Do 5fφ and 6hδ cross in BBe⁸⁺?

An electron in ℝ³ has H = −½Δ − 5/r_A − 4/r_B in atomic units, with A and B fixed R apart. In ξ = (r_A+r_B)/R and η = (r_B−r_A)/R, the level 5fφ has axial angular momentum m = 3, one node in ξ and no node in η, and 6hδ has m = 2, no node in ξ and 3 nodes in η (the names are those of the united atom). Are their energies E(R) ever equal?

Bounds are rounded outwards (lower ones down, upper ones up). The column "apart by at least" and the percentage come from the printed bounds.

5fφ starts from charge 9's 5f as −81/50 + (18/175)R². At large R, 5fφ becomes A's n = 5 parabolic state with n₁ = 1, n₂ = 0, at −1/2. There it is about −1/2 − 4/R + 6/R².
6hδ starts from charge 9's 6h as −9/8 − (1/143)R². 3dδ, 4fδ, 5gδ and 6hδ never cross, so at large R they end at −25/18 (n = 3 on A), −8/9 (n = 3 on B), −25/32 (n = 4 on A) and −1/2 (n = 4 on B) (in a tie B's state is lower, as it feels the larger neighbour), 6hδ with parabolic numbers n₁ = 0, n₂ = 1. There it is about −1/2 − 5/R − 15/(2R²).
These series put 5fφ lower at small R and 6hδ lower at large R.

With E = −2p²/R², 2r_Ar_B(H−E) is the sum of X = −∂(ξ²−1)∂ + m²/(ξ²−1) + p²(ξ²−1) − 9Rξ on ξ > 1 and Y = −∂(1−η²)∂ + m²/(1−η²) + p²(1−η²) − Rη on |η| < 1. 5fφ pairs X's second eigenvalue α with Y's lowest β, and 6hδ the lowest with the fourth. As α + β grows with p and vanishes at the level, a level is above a trial energy exactly when its α + β > 0 there. On Laguerre and Legendre series, X and Y are diagonal plus a sum of squares. Dropping the squares beyond a cut gives exact floors under α and β, and zeroing the coefficients beyond it gives ceilings.
At R = 3 and p = 2.35, 5fφ has α ≤ −18 and β ≤ 17, so α + β ≤ −1; 6hδ has α ≥ −32 and β ≥ 33, so α + β ≥ 1. So 5fφ < −2(2.35/3)² < 6hδ.
At R = 5 and p = 3.8, 5fφ has α ≥ −21 and β ≥ 23, so α + β ≥ 2; 6hδ has α ≤ −40.3 and β ≤ 38.4, so α + β ≤ −1.9. So 6hδ < −2(3.8/5)² < 5fφ.
Hence they cross between 3 and 5. At 5, cuts at N Laguerre and L Legendre terms give:
N | L | 6hδ | 5fφ | apart by at least | time
3 | 5 | [−1.47, −1.20] | [−1.09, −1.07] | 0.11 | 20 ms
3 | 7 | [−1.229, −1.220] | [−1.087, −1.076] | 0.133 | 20 ms
4 | 9 | [−1.222, −1.221] | [−1.081, −1.080] | 0.14 | 20 ms

Bisecting [3, 5], with cuts that enclose each level to 1/30 of their difference before rounding:
R | 5fφ | 6hδ | lower | N, L (each the larger of the two levels')
4 | [−1.168, −1.167] | [−1.209, −1.208] | 6hδ | 4, 8
3.5 | [−1.218, −1.217] | [−1.197, −1.196] | 5fφ | 4, 8
3.8 | [−1.188, −1.186] | [−1.204, −1.203] | 6hδ | 4, 8
3.6 | [−1.2075, −1.2073] | [−1.1988, −1.1987] | 5fφ | 4, 8
3.7 | [−1.1972, −1.1970] | [−1.2014, −1.2013] | 6hδ | 4, 8
3.65 | [−1.2023, −1.2021] | [−1.2002, −1.2000] | 5fφ | 4, 8
3.68 | [−1.1992, −1.1991] | [−1.2009, −1.2008] | 6hδ | 4, 8
3.66 | [−1.20119, −1.20116] | [−1.20035, −1.20033] | 5fφ | 5, 8
3.67 | [−1.20015, −1.20014] | [−1.20061, −1.20058] | 6hδ | 5, 8
A crossing lies in [3.66, 3.67], a range of 0.27%. The product RE falls as R grows, by the virial theorem, so the energy there is between 3.67×(−1.2002)/3.66 ≥ −1.2035 and 3.66×(−1.2011)/3.67 ≤ −1.1978, using long cuts for 5fφ's floor at 3.67 and its ceiling at 3.66.

There, uncertified, 5fφ has kinetic energy 0.825, ⟨ξ⟩ = 2.18 and ⟨η⟩ = 0.14 in its eigenfunctions of X and Y, and 6hδ has 1.295, 2.05 and −0.02, so the slopes differ by 0.470/3.66 ≈ 0.13.

Since RE falls, on a stretch [x, y] the difference 5fφ − 6hδ is at least (y × 5fφ's floor at y − x × 6hδ's ceiling at x)/y:
on [8.3, 10], (8.3×1.15 − 10×0.84)/10 ≥ 0.114;
on [6.3, 8.3], (6.3×1.21 − 8.3×0.9)/8.3 ≥ 0.0184;
on [5.3, 6.3], (5.3×1.22 − 6.3×1)/6.3 ≥ 0.0263;
on [5, 5.3], (5×1.22 − 5.3×1.06)/5.3 ≥ 0.0909.
That excludes a crossing from 5 to 10.